The best order of 6 unequal ions on a ring

6 classical particles move on a circle of radius 1: 1 of kind A (charge q = 2), 1 of kind B (charge q = 3), 1 of kind C (charge q = 4), 1 of kind D (charge q = 6) and 2 of kind E (charge q = 9). A pair at chord distance r adds qq′/r. Find the order in the ground state, and enclose its energy E₀.

Bounds, including the cost of other orders, are rounded outwards (lower ones down, upper ones up), and the closest rival's energy down and its slack up. Percentages come from the printed bounds.

Clusters first. Each pair is best off diametrically opposite, which gives AB 1 × 3, AC 1 × 4, AD 1 × 6, AE 2 × 9, BC 1 × 6, BD 1 × 9, BE 2 × 13.5, CD 1 × 12, CE 2 × 18, DE 2 × 27, EE 1 × 40.5. So E₀ ≥ 215.5. The sum of a triple's three such pair energies has the minimum (certified as below) ABC 14.893 (×1), ABD 20.409 (×1), ABE 28.524 (×2), ACD 24.912 (×1), ACE 34.671 (×2), ADE 46.755 (×2), AEE 64.564 (×1), BCD 30.938 (×1), BCE 42.503 (×2), BDE 56.052 (×2), BEE 75.937 (×1), CDE 65.133 (×2), CEE 87.046 (×1), DEE 108.713 (×1). Each pair lies in 4 triples, and dividing the total by 4 gives E₀ ≥ 243.67. The 15 clusters of 4, divided by 6, give 266.04. The 6 clusters of 5, divided by 4, give 285.14.

In a fixed cyclic order a pair's angle θ stays between 0 and 2π, and with r = 2 sin(θ/2) its energy has a second derivative of at least (1/8)qq′. Under shifts δ with Σqδ = 0, the pairs' Taylor terms ½ × (1/8)qq′(δ − δ′)² add up to (33/16)Σqδ², as Σq = 33. So trial angles with net torques G (per radian) bound their whole order by E ≥ E_trial − Σ (4/33)G²/q. Take AEBDCE at 0, 58.3, 121.3, 175, 233.4, 301.7 degrees. For each later particle, a row gives the distance, the pair energy and the torque on that particle, each calculated from the angles.
A₁ | 0.974, 18.476786, 16.5641 | 1.743, 3.44178, 0.9677 | 1.998, 6.005716, 0.1311 | 1.787, 4.477421, −1.126 | 0.974, 18.476786, −16.5641
E₂ | 1.045, 25.837392, 21.0814 | 1.703, 31.717341, 9.7754 | 1.998, 18.016469, 0.3854 | 1.702, 47.601635, −14.6997
B₃ | 0.903, 19.926657, 19.6813 | 1.659, 7.233053, 2.4348 | 2, 13.500082, −0.0236
D₄ | 0.976, 24.597238, 22.0058 | 1.788, 30.209346, 7.5804
C₅ | 1.123, 32.064905, 23.6354
particle | G | slack
A₁ | 0.0272 | 4.5×10⁻⁵
E₂ | 0.0216 | 6.3×10⁻⁶
B₃ | −0.0434 | 7.6×10⁻⁵
D₄ | 0.0016 | 5.2×10⁻⁸
C₅ | 0.0646 | 0.00013
E₆ | −0.0716 | 6.9×10⁻⁵
The rows' pair energies sum to 50.878489 + 123.172837 + 40.659792 + 54.806584 + 32.064905. The minimum for AEBDCE is therefore in [301.58228, 301.58261].

trial for AEBDCE | lower | upper | gap/E₀
equal spacing | 295.5 | 302.7 | 2.4%
equilibrium rounded to 5° | 300.1 | 301.9 | 0.60%
equilibrium rounded to 1° | 301.537 | 301.591 | 0.018%
equilibrium rounded to 0.1° | 301.58228 | 301.58261 | 0.00011%
Measured from the final upper bound, the cluster bounds leave 29%, 19%, 12% and 5.5%.

The closest rival, ADCEBE, taken at 0, 48.4, 106.8, 175.1, 239.1, 302.9, has the torques −0.044, 0.018, 0.056, −0.023, −0.087, 0.081, so it can't go below its energy less its slack, 301.5986 − 0.0007 = 301.5979. Certifying all 30 orders (up to rotation and reflection) at their equilibria, in interval arithmetic, took 0.03 s. The table has the lowest 14 and the highest two.
rank | order | spacings, each to the nearest degree | E, at least
1 | AEBDCE | 58, 63, 54, 58, 68, 58 | 301.58256
2 | ADCEBE | 48, 58, 68, 64, 64, 57 | 301.5985
3 | ADBECE | 48, 54, 63, 69, 69, 57 | 301.6526
4 | ADEBCE | 49, 77, 63, 46, 68, 57 | 301.823
5 | ADECBE | 49, 77, 68, 46, 62, 57 | 301.828
6 | ACEBDE | 41, 68, 63, 54, 77, 57 | 301.845
7 | AEBCDE | 58, 62, 46, 58, 77, 58 | 301.850
8 | ACEDBE | 41, 68, 77, 54, 63, 56 | 301.852
9 | ACDEBE | 41, 58, 77, 64, 64, 56 | 301.890
10 | AECBDE | 58, 68, 46, 53, 77, 58 | 301.916
11 | ABECDE | 37, 62, 68, 59, 77, 56 | 301.928
12 | ABEDCE | 37, 62, 77, 59, 68, 56 | 301.930
13 | ACEBED | 41, 67, 64, 64, 77, 47 | 302.013
14 | ABDECE | 37, 53, 77, 69, 69, 56 | 302.099
29 | ABCEED | 35, 45, 67, 89, 77, 46 | 303.01
30 | ABDEEC | 35, 52, 77, 89, 67, 39 | 303.07
The first equilibrium's energy is at most 301.58257. So 301.58256 ≤ E₀ ≤ 301.58257, and the ground state is AEBDCE. Any inequivalent order costs at least 0.015 more, about 0.0050% of E₀.